Stark shift of HTeF at 8 kV/cm

Treat HTeF as a rigid rotor with principal axes a, b and c, ignoring nuclear spin. Its calculated dipole (B3LYP/def2-TZVPPD) is 2.26 D along the a axis and 0.12 D along the b axis. With no angular momentum about the field, a state is a function of the field's direction n = (x, y, z) in the frame (a, b, c). In GHz, with its rounded rotational constants, a coupling of 0.5034 per D·kV/cm and L = −i n×∇ on the unit sphere,

H = 182.5 L_x² + 8.186 L_y² + 7.835 L_z² − 9.1x − 0.48y.

Bound its lowest eigenvalue E, and how well 8 kV/cm orients the dipole. All claims are about this model, not about experiment.

Bounds, including derived ones and any figure marked "at least", are rounded outwards (lower ones down, upper ones up), and the field term's minimum is rounded down. Gaps and percentages come from the printed bounds.

The field term alone gives E ≥ −9.11266. To use the kinetic energy, take Barta's bound E ≥ min Hψ/ψ with ψ = exp(k·n). The linear part of this local energy is (16.021k_x − 9.1)x + (190.335k_y − 0.48)y, when k_z = 0, and the rest is −182.5(n×k)_x² − 8.186(n×k)_y² − 7.835(n×k)_z². Cancelling the linear part, with k ≈ (0.568, 0.00252, 0), proves E ≥ −2.65. The better choice k = (0.47, 0.0025, 0) has

Hψ/ψ ≈ −1.5701x − 0.0042y − 5×10⁻⁵ x² + 0.0184xy − 1.7308y² − 1.8094z².

Add 1.81(x² + y² + z² − 1), which is zero, and complete the squares:

1.81(x + 0.005086y − 0.4337)² + 0.0792(y + 0.02414)² + 0.000572z² − 2.1506.

Done in exact fractions, this gives E ≥ −2.151.

From above, k = (0.53, 0.003, 0) has |⟨n⟩| = coth 2|k| − 1/(2|k|) = 0.3294173, with |k| = 0.5300085, and energy (0.3294173/0.5300085)(8.0105·0.53² + 95.1675·0.003² − 9.1·0.53 − 0.48·0.003). Hence E ≤ −1.5994.

For a convergent ladder, keep the spherical harmonics up to J, and within the rest replace the field term by its minimum, about −9.11266. That lowers H and leaves only shell J + 1 coupled; higher shells lie above 7.835(J + 2)(J + 3) − 9.11266. At J = 0 the coupled levels solve E = −9.1²/[3(6.908 − E)] − 0.48²/[3(181.222 − E)], the rest of shell 1 lies at 181.573, and the bound is the least of all these.

J | lower | Ritz (upper) | gap/|E| | time
0 | −2.9 | 0 | 180% | 5 ms
1 | −1.616 | −1.569 | 2.9% | 5 ms
2 | −1.60701 | −1.60682 | 0.012% | 5 ms
3 | −1.6069915 | −1.6069912 | 1.9×10⁻⁵% | 5 ms
4 | −1.6069915 | −1.6069914 | 6.2×10⁻⁶% | 7 ms

So the exponentials miss E by 34% from below and 0.47% from above, and the ladder passes them at J = 1 and J = 2. Second-order perturbation theory, −(9.1²/16.021 + 0.48²/190.335)/3 = −1.723, is too low by at least 0.11. Harmonic libration about the field, with quanta 11.95 and 12.57, gives half their sum less 9.11266, or 3.147, too high by at least 4.7. Taken alone, the dipole along a gives [−1.6067, −1.6066] and the dipole along b gives [−0.00040351, −0.00040349]; their sum is too low by at least 1.1×10⁻⁵.

E is concave in the field, and its slope against the relative field is −√(9.1² + 0.48²)⟨cos⟩, for the angle between dipole and field. At 7.92 and 8.08 kV/cm it is at least −1.57698 and −1.63725, against at most −1.60699 midway. So (−1.57698 + 1.60699)/0.01 ≤ √(9.1² + 0.48²)⟨cos⟩ ≤ (−1.60699 + 1.63725)/0.01, and for HTeF ⟨cos⟩ lies in [0.3293, 0.3321]. The last Ritz state has ⟨n⟩ = (0.331, 0.002, 0), uncertified, for a dipole along (0.999, 0.053, 0). The next eigenvalue of this H, 16.021 above E without a field, lies in [16.93504, 16.93505] by the last row's matrices, which is 18.5420 to 18.5421 above it.

Gaps and ratios use the printed bounds unless stated. Intermediate decimals and uncertified values are each rounded from full precision. The comparisons with E use the table's best bounds, which are tighter than the worked exponentials'.